Choosing moments to bound the energy of a C₁₃H₁₃ radical with one hexagon in the Hubbard model

The molecule is C₁₃H₁₃, with the SMILES [CH2]C(=C)C1=CC(=C)C=CC1=CC=C. Its 13 carbons, numbered in that order, have one π orbital each, and the 13 bonds are 1–2–3, 4–5–6–7, 8–9–10–11–12–13, 2–4, 4–10 and 6–8. The Hamiltonian is H = −t Σ hᵢⱼ + U Σ nᵢ↑nᵢ↓, where hᵢⱼ = Σσ (c†ᵢσ cⱼσ + h.c.) hops along a bond. Here t = 1 and U = 1.5, so energies are in units of t.

E₀ is the lowest energy of this finite lattice model with 13 π electrons. Which of 10 families of constraints raise a lower bound on it most cheaply?

Bounds are rounded outwards (lower ones down, upper ones up). Unless stated otherwise, gaps and percentages come from the printed numbers.

The Hückel levels are ±2.328, ±1.699, ±1.641, ±1.117, ±0.836, ±0.233 and 0, so 13 free electrons leave an open shell, with one in the orbital at 0, at a total of −15.71. With the interaction, the best determinant found gives E₀ ≤ −11.1299, and a matrix-product state of bond dimension 200 gives E₀ ≤ −11.6250. Their difference, 0.4951, serves as the correlation energy.

A ground state chosen with total Sᶻ = ½ makes the matrix ⟨A†B⟩ positive semidefinite for A, B in any list of operators, and has ⟨A†(Σnᵢ − 13)⟩ = ⟨A†(Sᶻ − ½)⟩ = 0, so the least ⟨H⟩ under these conditions is a lower bound. The first list has 1, cᵢσ, nᵢ, nᵢ↑nᵢ↓, cᵢ↑cᵢ↓, the spins Sᵢ and their adjoints. Averaging over particle–hole conjugation and the symmetry (1↔3) leaves 559 unknown moments, and the bound is −15.7087, which up to rounding is no better than dropping the interaction. No state has the optimal moments found. They make atom 2 empty, single and double with probabilities p₀ = 0.000, p₁ = 1.000 and p₂ = 0.000, for which Cauchy–Schwarz limits √(⟨h₁₂⟩² + ⟨h₂₃⟩² + ⟨h₂₄⟩²) to √(8p₁)(√p₀ + √p₂) = 0.00, yet they have √(1.314² + 1.314² + 0.724²) = 1.99.

At atom 2 the equations of motion are
  [c₂↑, H] = −c₁↑ − c₃↑ − c₄↑ + 1.5n₂↓c₂↑,
  [n₂↓c₂↑, H] = 1.5n₂↓c₂↑ − (n₂↓c₁↑ − S⁻₂c₁↓ + c†₁↓c₂↑c₂↓) − (n₂↓c₃↑ − S⁻₂c₃↓ + c†₃↓c₂↑c₂↓) − (n₂↓c₄↑ − S⁻₂c₄↓ + c†₄↓c₂↑c₂↓).
They suggest some of these 10 candidates, each taken together with adjoints, spin-rotated images and i ↔ j:
- Hubbard operators: nᵢ↓cᵢ↑ on the 13 atoms
- bond hops: c†ᵢσ cⱼσ′ on the 13 bonds
- bond pairs: cᵢσ cⱼσ′ on the 13 bonds
- spin-dressed electrons: Sᶻᵢcⱼ↑ + S⁻ᵢcⱼ↓ on the 13 bonds
- charge-dressed electrons: nᵢcⱼ↑ on the 13 bonds
- spin-3/2 operators: S⁺ᵢcⱼ↓ on the 13 bonds
- distant spin dressings: Sᶻᵢcₖ↑ + S⁻ᵢcₖ↓ on the 17 pairs i, k two bonds apart
- distant pair dressings: c†ₖ↓cᵢ↑cᵢ↓ on the 17 pairs i, k two bonds apart
- two-site density matrices: ρ ⪰ 0 on the 13 bonds
- stationarity conditions: ⟨[H, A†B]⟩ = 0, true of any eigenstate, for A and B of the form cᵢ↑ or nᵢ↓cᵢ↑

Each round tries every candidate left. The table gives the share of the remaining gap that it closes, and in brackets the moments that it adds. Of those that close at least 2% and a third of the round's largest share, the best per added moment is kept. A row ends when its family is kept, and too large means over 3500 moments. We stop after five rounds. Figures for sets whose bounds aren't printed use unrounded values.

candidate | round 1 | round 2 | round 3 | round 4 | round 5
Hubbard operators | 89% (200) | 82% (164)
bond hops | 77% (878) | 65% (854) | 4% (854) | 10% (776) | too large
bond pairs | 44% (346) | 23% (322) | 0% (322) | 0% (306) | too large
spin-dressed electrons | 0% (561) | 47% (525) | 58% (767)
charge-dressed electrons | 57% (530) | 34% (494) | 18% (736) | 11% (1159) | too large
spin-3/2 operators | 0% (828) | 7% (792) | 1% (1034) | 14% (1332) | too large
distant spin dressings | 0% (784) | 10% (784) | 48% (1050) | 52% (1743)
distant pair dressings | 3% (737) | 6% (737) | 12% (1019) | 9% (1687) | too large
two-site density matrices | 36% (36)
stationarity conditions | 0% (265) | 0.4% (253) | 4% (191) | 2% (191) | 2% (191)

round | added | moments | largest block | seconds for the kept set | E₀ ≥ | gap/correlation energy
1 | two-site density matrices | 595 | 24 | 0.6 | −14.2264 | 525%
2 | Hubbard operators | 759 | 24 | 0.9 | −12.0855 | 93%
3 | spin-dressed electrons | 1526 | 48 | 4.5 | −11.8206 | 40%
4 | distant spin dressings | 3269 | 79 | 24 | −11.7181 | 19%
5 | stationarity conditions | 3460 | 79 | 35 | −11.7160 | 18%

The spin-dressed electrons work together with the two-site density matrices: they raise the bound by under 0.001 in round 1, but by 1.230 in round 2. Once the Hubbard operators are in, the gain from bond hops falls from 1.687 to 0.018. Leaving one family out of the final set multiplies its gap by 1.02 (two-site density matrices), 13 (Hubbard operators), 2.6 (spin-dressed electrons), 2.1 (distant spin dressings) and 1.02 (stationarity conditions).

Here are some uncertified moments of the optima found, beside the symmetry-averaged trial state's. Spin correlations are left out where the energy needn't fix them yet.

moment | round 1 | round 2 | round 5 | trial state
⟨n₁↑n₁↓⟩ | 0.072 | 0.090 | 0.119 | 0.124
⟨n₂↑n₂↓⟩ | 0.072 | 0.197 | 0.200 | 0.202
⟨n₄↑n₄↓⟩ | 0.055 | 0.174 | 0.196 | 0.203
⟨n₅↑n₅↓⟩ | 0.055 | 0.154 | 0.181 | 0.192
⟨n₆↑n₆↓⟩ | 0.047 | 0.191 | 0.200 | 0.207
⟨h₁₂⟩ | 1.222 | 1.256 | 1.242 | 1.253
⟨h₂₄⟩ | 0.968 | 0.755 | 0.737 | 0.715
⟨h₄₅⟩ | 1.242 | 1.308 | 1.396 | 1.419
⟨h₄,₁₀⟩ | 1.000 | 0.950 | 0.905 | 0.900
⟨h₅₆⟩ | 1.153 | 1.003 | 0.962 | 0.950
⟨S₁·S₂⟩ | – | – | −0.239 | −0.239
⟨S₂·S₄⟩ | – | – | −0.078 | −0.064
⟨S₄·S₅⟩ | – | – | −0.274 | −0.271
⟨S₄·S₁₀⟩ | – | – | −0.112 | −0.103

The mean occupations per one-electron orbital, each rounded on its own, are:

level | round 1 | round 2 | round 5 | trial state
−2.328 | 1.996 | 1.989 | 1.978 | 1.979
−1.699 | 1.982 | 1.976 | 1.969 | 1.970
−1.641 | 1.994 | 1.974 | 1.965 | 1.967
−1.117 | 1.971 | 1.947 | 1.953 | 1.956
−0.836 | 1.991 | 1.909 | 1.932 | 1.942
−0.233 | 1.878 | 1.483 | 1.748 | 1.808
0.000 | 1.000 | 1.000 | 1.000 | 1.000
0.233 | 0.122 | 0.517 | 0.252 | 0.192
0.836 | 0.009 | 0.091 | 0.068 | 0.058
1.117 | 0.029 | 0.053 | 0.047 | 0.044
1.641 | 0.006 | 0.026 | 0.035 | 0.033
1.699 | 0.018 | 0.024 | 0.031 | 0.030
2.328 | 0.004 | 0.011 | 0.022 | 0.021

With the multipliers checked in interval arithmetic, the families kept give −11.7160 ≤ E₀ ≤ −11.6250. For other values of U, here is the bracket with the first list and Hubbard operators, and the share of it that one more family closes. Families that would need 1800 moments or more in the original model are left out.

U | 1 | 2 | 4 | 8 | 16
E₀ ≤ | −12.847 | −10.519 | −7.243 | −4.141 | −2.157
E₀ ≥ | −13.116 | −11.177 | −8.433 | −5.421 | −3.037
bond hops | 0.4% | 3% | 5% | 4% | 3%
bond pairs | 0% | 0% | 0% | 0% | 1%
spin-dressed electrons | 55% | 56% | 55% | 56% | 59%
charge-dressed electrons | 17% | 16% | 18% | 18% | 15%
spin-3/2 operators | 1% | 0.3% | 0.3% | 0.2% | 0.4%
distant pair dressings | 16% | 7% | 2% | 0.5% | 0.1%
two-site density matrices | 0.2% | 0% | 0% | 0.1% | 1%
stationarity conditions | 0.1% | 0.2% | 0.4% | 1% | 1%